27 spin-polarized electrons on Haldane's sphere at 2l = 42 with Coulomb repulsion

N = 27 spin-polarized electrons share the 43 orbitals of one Landau level on a sphere, a finite shell with l = 21. That is the value 2l = (5/3) N − 3 of the Read–Rezayi ν = 3/5 state. With n_m the number of pairs of angular momentum 2l − m (m odd), and Haldane's pseudopotentials V_m as coefficients,
H = 0.4556 n₁ + 0.2882 n₃ + 0.2298 n₅ + 0.1981 n₇ + 0.1777 n₉ + 0.1633 n₁₁ + 0.1525 n₁₃ + 0.1442 n₁₅ + 0.1375 n₁₇ + 0.1321 n₁₉ + 0.1277 n₂₁ + 0.124 n₂₃ + 0.121 n₂₅ + 0.1184 n₂₇ + 0.1163 n₂₉ + 0.1146 n₃₁ + 0.1132 n₃₃ + 0.1121 n₃₅ + 0.1113 n₃₇ + 0.1108 n₃₉ + 0.1105 n₄₁.
These are the rounded values for 1/r (in units of e²/εℓ) in the n = 0 Landau level, with r the chord in magnetic lengths ℓ and radius √21. There is no neutralizing background. Bound the ground-state energy E.

Bounds are rounded outwards (lower ones down, upper ones up), and the certificate's constant down. Gaps come from the printed numbers, and the shares of the excess are rounded to sum to 100%.

The 21 numbers n_m ≥ 0 sum to 351. Spread evenly over the pair states they give 67.789, the mean energy of all 2.6×10¹¹ states. The occupations 1001111111100000001111111111110000001111110 of the L_z orbitals give E ≤ 66.309. An unrestricted determinant (0.8 s) gives E ≤ 66.010. Gaps to the best upper bound are given as shares of the 1.779 gained below that mean.

Minimizing ⟨H⟩ over mean n_m, under conditions that every state obeys, bounds E from below. The rank-k density multipole has the square G_k = 27 + 2 Σ R_k(m) n_m ≥ 0, where the 6j symbol in R_k(m) = 43(−1)^m{21 21 42−m; 21 21 k} makes it a polynomial in x = (42 − m)(43 − m)/924 − 1: R₁ = x, R₂ = (924 x² + x − 308)/615. The 16 holes form h_m = n_m − (11/43) w_m ≥ 0 pairs in a channel of w_m states, so n₁ ≥ 913/43, n₃ ≥ 869/43, n₅ ≥ 825/43 and so on.
With G₁ alone, the minimum 54.101 has n₁₁ ≈ 53.11 and n₁₃ ≈ 297.89, where R₁ ≈ 0.074, −0.058 and G₁ = 0. Dually, with rounded multipliers, every V_m ≥ 0.1572 + 0.0818 R₁, and Σ R_k n_m ≥ −13.5, so E ≥ 351·0.1572 − 13.5·0.0818 ≥ 54.072.
With G₁ and G₂ alone, the minimum 58.789 has n₇ ≈ 110.16, n₉ ≈ 154.08 and n₄₁ ≈ 86.76, where R₂ ≈ −0.302, −0.431, 0.994 and G₁ = G₂ = 0. Dually, again with rounded multipliers, every V_m ≥ 0.1729 + 0.1021 R₁ + 0.0397 R₂, so E ≥ 351·0.1729 − 13.5·0.1418 ≥ 58.773.
With G₁, …, G₃ alone, the minimum 61.738 has n₅ ≈ 160.99, n₇ ≈ 16.74, n₂₃ ≈ 153.93 and n₂₅ ≈ 19.34, where R₃ ≈ −0.429, −0.428, 0.375, 0.257 and G₁ = G₂ = G₃ = 0.
With G₁, …, G₄ alone, the minimum 63.312 has n₃ ≈ 61.33, n₅ ≈ 77.86, n₁₇ ≈ 107.24, n₁₉ ≈ 66.90 and n₄₁ ≈ 37.68, where R₄ ≈ −0.423, −0.331, 0.084, −0.114, 0.978 and G₁ = G₂ = G₃ = G₄ = 0.
Each row gives the bound, and the multipole that its minimum violates most, both from unrounded n_m.
conditions | E ≥ | gap | worst multipole | time
G_k, k ≤ 1 | 54.101 | 669% | G₂ = −321 | 1 ms
G_k, k ≤ 2 | 58.789 | 406% | G₃ = −331 | 2 ms
G_k, k ≤ 3 | 61.738 | 240% | G₄ = −221 | 3 ms
G_k, k ≤ 4 | 63.312 | 152% | G₅ = −199 | 4 ms
G_k, k ≤ 5 | 63.950 | 116% | G₆ = −155 | 5 ms
G_k, k ≤ 6 | 64.640 | 77% | G₁₅ = −120 | 7 ms
G_k, k ≤ 8 | 64.864 | 64% | G₂₅ = −52 | 10 ms
G_k, k ≤ 10 | 64.864 | 64% | G₂₅ = −52 | 20 ms
G_k, k ≤ 12 | 64.873 | 64% | G₁₃ = −50 | 20 ms
G_k, k ≤ 16 | 64.951 | 60% | G₁₇ = −47 | 50 ms
G_k, k ≤ 20 | 65.036 | 55% | G₂₈ = −29 | 60 ms
G_k, k ≤ 28 | 65.040 | 55% | G₃₂ = −11 | 0.3 s
G_k, k ≤ 42 | 65.046 | 54% | all ≥ 0 | 0.5 s
all G_k, holes | 65.400 | 34% | all ≥ 0 | 1 s
Onsager's choice, subtracting the potential's own multipole expansion, gives 62.355 (gap 205%).

A rounded certificate for the full linear program subtracts
0.07063 G₁ + 0.04532 G₂ + 0.02504 G₃ + 0.0108 G₄ + 0.00317 G₅ + 0.00027 G₉ + 0.00027 G₁₆ + 0.00047 G₁₇ + 0.0009 G₁₈ + 0.00064 G₁₉ + 0.00052 G₂₀ + 0.00023 G₂₁ + 0.0002 G₃₂ + 0.06765 h₁ + 0.00072 h₉ + 0.00019 h₂₃ + 0.00026 h₂₅ + 0.00119 h₃₇ + 0.00164 h₃₉ + 0.00157 h₄₁
from H, leaving the constant −2.817984 and pair energies ≥ 0.194338. So E ≥ 351·0.194338 − 2.817984 ≥ 65.394. The best trial state's excess of 0.616 over that sits, by unrounded values, in h₁ (38%), G₃ (16%), G₂ (16%), G₄ (11%), G₁ (8%) and G₅ (4%), with the other 7% in smaller terms. The unrounded certificate, which isn't printed, proves the stronger 65.400.

For cubic O, O†O + OO† has no three-body part, so it constrains the n_m too. Its positivity for O = a†a†a† (T1: 59 blocks up to 7×7, 0.3 s) gives 65.413 (gap 34%). Adding O = a†a†a (T2: 63 blocks up to 21×21, 0.7 s) gives 65.525 (gap 27%). In all, 65.525 ≤ E ≤ 66.010, with the lower bound from the run with T2, whose own certificate isn't printed.

The mean n_m for m ≤ 19 at each optimum, and the structure factor from all the unrounded n_m (uncertified):
m | x | spread evenly | linear program | + T1, T2 | best trial
1 | 0.86 | 32.26 | 21.23 | 21.23 | 24.68
3 | 0.69 | 30.71 | 30.91 | 38.11 | 33.25
5 | 0.52 | 29.15 | 50.13 | 33.14 | 33.74
7 | 0.36 | 27.60 | 19.77 | 25.61 | 26.88
9 | 0.21 | 26.04 | 17.14 | 22.79 | 22.85
11 | 0.07 | 24.49 | 20.35 | 23.62 | 23.11
13 | −0.06 | 22.93 | 20.49 | 24.76 | 24.46
15 | −0.18 | 21.38 | 35.60 | 24.06 | 24.19
17 | −0.30 | 19.82 | 24.49 | 21.65 | 21.85
19 | −0.40 | 18.27 | 20.02 | 18.46 | 18.61
G_k/27 for k = 1, …, 12, linear program: 0, 0, 0, 0, 0, 0.43, 2.58, 0.46, 0, 0.54, 0.13, 0.77.
+ T1, T2: 0.00, 0.01, 0.04, 0.10, 0.20, 0.46, 1.31, 0.87, 0.74, 0.64, 0.55, 0.46.
Best trial: 0.03, 0.08, 0.15, 0.22, 0.30, 0.46, 1.17, 0.58, 0.50, 0.51, 0.50, 0.50.

Adding ⟨H⟩ ≤ 66.011 (just above the upper bound) and extremizing each quantity proves that every ground state has 21.23 ≤ ⟨n₁⟩ ≤ 27.13, 23.25 ≤ ⟨n₃⟩ ≤ 43.39, 2.30 ≤ ⟨G₇⟩ ≤ 48.69 and G₁ ≤ 6.11. As L(L + 1) = 462 G₁, its angular momentum is L ≤ 52, out of a possible 216.